Closed-walk bounds for the Γ-matrix Kitaev model on the square lattice

Spins 3/2, each with five anticommuting Hermitian matrices Γ that square to 1, sit on the infinite square lattice. Its 2D cell has one site (A), and A(1,0) is A shifted by (1,0) cells. Each cell's two bonds are equivalent, with K = 1: A–A(1,0), A–A(0,1).
A site uses a different Γ for each of its bonds in H = Σ K ΓᵢΓⱼ. Bound the ground-state energy per site, e, without assuming a flux sector.

Bounds are rounded outwards (lower ones down, upper ones up), and any percentage after “over” down. Gaps come from the printed bounds.

Kitaev's mapping turns H into free Majorana fermions with conserved bond signs uᵢⱼ = −uⱼᵢ = ±1. For the best signs, e = −⟨|ε|⟩/2, averaged over the eigenvalues ε of Mᵢⱼ = iKuᵢⱼ. Row sums show |ε| ≤ 4. The moments μₙ = ⟨εⁿ⟩ count closed walks, and odd loops cancel against their reverses. Let w₁, w₂ be the mean product of iu around these loops, from −1 (π flux) to 1:
w₁: A–A(1,0)–A(1,1)–A(0,1), one square a cell
w₂: A–A(1,0)–A(1,1)–A(1,2)–A(0,2)–A(0,1), two hexagons a cell
With ΣK² = 4 at A,
  μ₂ = 4
  μ₄ = 28 + 8w₁
  μ₆ = 232 + 144w₁ + 24w₂
  μ₈ = 2100 + 2016w₁ + 608w₂ + 176v
where −1 ≤ v ≤ 1 averages the nine further loops a cell that 8 steps can trace.

Cauchy–Schwarz gives e ≥ −√μ₂/2 ≥ −1.0000. An even polynomial that touches t = |ε| from above at 3/2 and 5/2 uses more:
  17775 + 15244t² − 1328t⁴ + 64t⁶ − 30720t = (2t − 3)²(2t − 5)²(79 + 32t + 4t²) ≥ 0.
Averaging gives 30720⟨|ε|⟩ ≤ 56415 − 1408w₁ + 1536w₂, which is at most 59359, at w₁ = −1 and w₂ = 1. So e ≥ −59359/61440 > −0.9662.

For a trial sector, take u = 1 along each bond as listed, but −1 on A–A(0,1), repeated by (1,1) and (1,−1). Then w₁ = −1 and w₂ = 1, and this sector has μ₄ = 20 and μ₆ = 112. Hölder's inequality gives e ≤ −√(μ₂³/μ₄)/2 ≤ −0.8944, and polynomials under |ε| of degree 8, 12 and 60 give −0.9415, −0.9514 and −0.9580. An uncertified band sum is −0.9581.

Any even polynomial above |ε| on [0, 4] bounds e from below once every loop is given its worst flux. A linear program picks one of each degree, and Sturm's theorem checks it. An entry keeps the bound of an earlier polynomial, of the same or a lower degree, where that is higher. The last two columns describe the uncertified optimum, and like the gap they use the loop relations.
degree | loop types | e ≥ | with loop relations | relative gap to −0.9580 | touches at t | w₁, w₂
2 | 0 | −1.0000 | −1.0000 | 4.4% | 2.0 | –
4 | 1 | −0.9857 | −0.9857 | 2.9% | 1.9, 4.0 | −1
6 | 2 | −0.9660 | −0.9660 | 0.84% | 1.4, 2.4 | −1, 1
8 | 6 | −0.9660 | −0.9645 | 0.68% | 1.3, 2.4, 4.0 | −1, 1
10 | 15 | −0.9660 | −0.9612 | 0.33% | 1.1, 2.2, 2.8 | −0.99, 1
12 | 56 | −0.9660 | −0.9604 | 0.25% | 1.0, 2.0, 2.6, 4.0 | −1, 1
The 4918 loop relations at degree 12 are among the linear inequalities that follow when two loops' signs fix that of a third.

The best lower bound is the table's entry for degree 12 with loop relations, from a separate polynomial that isn't printed. So −0.9604 ≤ e ≤ −0.9580. At degree 12 with the loop relations, w₁ ≥ −0.93 would force e ≥ −0.9574, so over 96% of those squares have π flux; and w₂ ≤ 0.92 would force e ≥ −0.9575, so over 96% of those hexagons have zero flux.